The vertical singlet–triplet gap of AsF, by partitioning

AsF has a bond of 1.76 Å, with z pointing from As to F. Ĥ is the Coulomb Hamiltonian of 12 electrons (30 more are frozen) in 8 orbitals: 8σ² 9σ² 4π⁴ 10σ² 5π² of Hartree–Fock (ROHF) in cc-pVTZ, and the virtual combination closest to the STO-3G space. Its rounded integrals define a finite-basis problem, not the continuum one. Energies are in mEh, with totals counted from E(ROHF) = −2333.717 Eh. The spin-averaged Fock levels are 8σ −1554 (91% on F), 9σ −780 (56% on As), 4π −639 (96% on F), 10σ −564 (58% on As), 5π −157 (96% on As) and 11σ 257 (78% on As). Percentages are uncertified weights of orbitals on atoms and, below, of vectors in excitations i → a of the ROHF determinant (only the largest are listed). The active orbitals are then relaxed to minimize the mean energy of the two states below (CASSCF), and keep their names.

Bound G = E(triplet) − E(singlet) between the lowest states of each spin in these orbitals (labels in C₂v), from growing sets of perturbatively selected configurations. Bounds are rounded outwards. Widths are taken from the printed bounds; other table entries, intermediate steps and diagnostics use unrounded values.

As an exception, the bounds on G come from the printed bounds on the two energies. The Ritz bound U is rounded up.

Each set starts from the heaviest configuration in its spin's lowest state, as found by an untimed diagonalization. The kept configurations give a Ritz bound U, with residual r. Replacing Ĥ's block among the others by anything smaller gives a lower bound, as a small Schur complement. Two choices are a flat floor q, and a scaled diagonal U + κ(D − U), with D each configuration's mean energy. The best q and κ are found from that whole block, and proved by Cholesky factorizations. For small r, the scaled bound is usually about U − e₂/κ, where e₂ = Σr²/(D − U) is the second-order correction.

The singlet (104 ¹A₁ states) starts from another filling of 5π². Left outside is a state that is 95% other fillings of 5π², too low for a useful κ. With a residual norm of 250.89 and q = 24, the flat bound is 46.26 − √(22.26² + 250.89²) ≈ −205.7.
kept | ms | U | ‖r‖ | q | flat bound | e₂ | κ | scaled bound | state that limits κ
1 | 4 | 68.6 | 251 | 24 | −205.7 | – | – | – | 95% other fillings of 5π²
4 | 7 | 42.0 | 223 | 304 | −90.4 | 28.9 | 0.49 | −13.5 | 71% 4π → 5π
8 | 6 | 33.7 | 198 | 359 | −66.4 | 20.7 | 0.56 | −3.6 | 35% 4π² → 5π²
15 | 6 | 22.6 | 153 | 582 | −20.0 | 11.1 | 0.58 | 2.8 | 45% 4π² 10σ → 5π² 11σ
27 | 5 | 14.7 | 90.8 | 582 | −1.9 | 3.46 | 0.59 | 8.4 | 44% 4π² 10σ → 5π² 11σ
47 | 8 | 11.35 | 19.0 | 583 | 9.80 | 0.153 | 0.66 | 11.06 | 57% 10σ² → 5π²
With 27 kept, the scaled bound is 2.8 under the uncertified 11.211, and the flat one 13. Plain U − e₂ is no bound: with 4 kept it gives 13.1, above that 11.211.

The triplet (96 ³A₂ states) starts from ROHF's occupations. Its largest second-order terms are 8.28 (10σ² → 11σ²), 5.87 (4π 10σ → 5π 11σ) and 4.67 (9σ² → 11σ²). With a residual norm of 232.88 and q = 283, the flat bound is 143.32 − √(139.68² + 232.88²) ≈ −128.3.
kept | ms | U | ‖r‖ | q | flat bound | e₂ | κ | scaled bound | state that limits κ
1 | 5 | 3.7 | 233 | 283 | −128.3 | 32.8 | 0.55 | −52.3 | 67% 4π → 5π
5 | 6 | −6.8 | 193 | 288 | −102.6 | 21.6 | 0.57 | −43.3 | 67% 4π → 5π
8 | 5 | −11.0 | 174 | 288 | −92.8 | 17.6 | 0.57 | −41.2 | 66% 4π → 5π
15 | 5 | −18.4 | 137 | 342 | −65.5 | 10.0 | 0.60 | −35.3 | 46% 4π² → 5π²
26 | 7 | −24.4 | 91.6 | 947 | −33.4 | 4.04 | 0.61 | −31.5 | 47% 4π² → 5π²
45 | 7 | −28.20 | 28.8 | 1117 | −29.15 | 0.403 | 0.67 | −28.94 | 40% 9σ 4π² → 5π² 11σ
With 26 kept, the scaled bound is 3.0 under the uncertified −28.550, and the flat one 4.8. Plain U − e₂ is no bound: with 5 kept it gives −28.4, above that −28.550. Ignoring the signs outside the kept 26, as Gershgorin's discs do, would cut κ from 0.61 to 0.10.

Factorizations show that no other symmetry of either spin in this space falls below its bound. Row by row, with the better lower bound, G lies in [−120.9, 209.4], [−85.3, 6.7], [−74.9, −7.4], [−57.9, −21.2], [−46.2, −32.8] and [−40.29, −39.26]. The last is [−1.097, −1.068] eV, with a width of 2.6% of the uncertified |G| = 39.76 mEh. In this space the triplet is lower, as row 3 is the first to show.

Varying As–F, with new orbitals and about 45% kept:
As–F | singlet | energy | triplet | energy | G
1.50 Å | ¹A₁, 98% other fillings of 5π² | [56.33, 56.48] | ³A₂, 99% ROHF's occupations | [17.32, 17.66] | [−39.16, −38.67]
1.76 Å | ¹A₁, 97% other fillings of 5π² | [11.06, 11.35] | ³A₂, 98% ROHF's occupations | [−28.94, −28.20] | [−40.29, −39.26]
2.10 Å | ¹A₁, 93% other fillings of 5π² | [46.00, 46.42] | ³A₂, 94% ROHF's occupations | [4.79, 5.49] | [−41.63, −40.51]
2.40 Å | ¹A₁, 86% other fillings of 5π² | [86.60, 86.82] | ³A₂, 85% ROHF's occupations | [43.30, 43.51] | [−43.52, −43.09]
2.80 Å | ¹A₁, 63% other fillings of 5π² | [122.62, 123.27] | ³A₂, 55% ROHF's occupations | [71.843, 71.866] | [−51.427, −50.754]

So G falls at each step from 1.50 Å to 2.80 Å.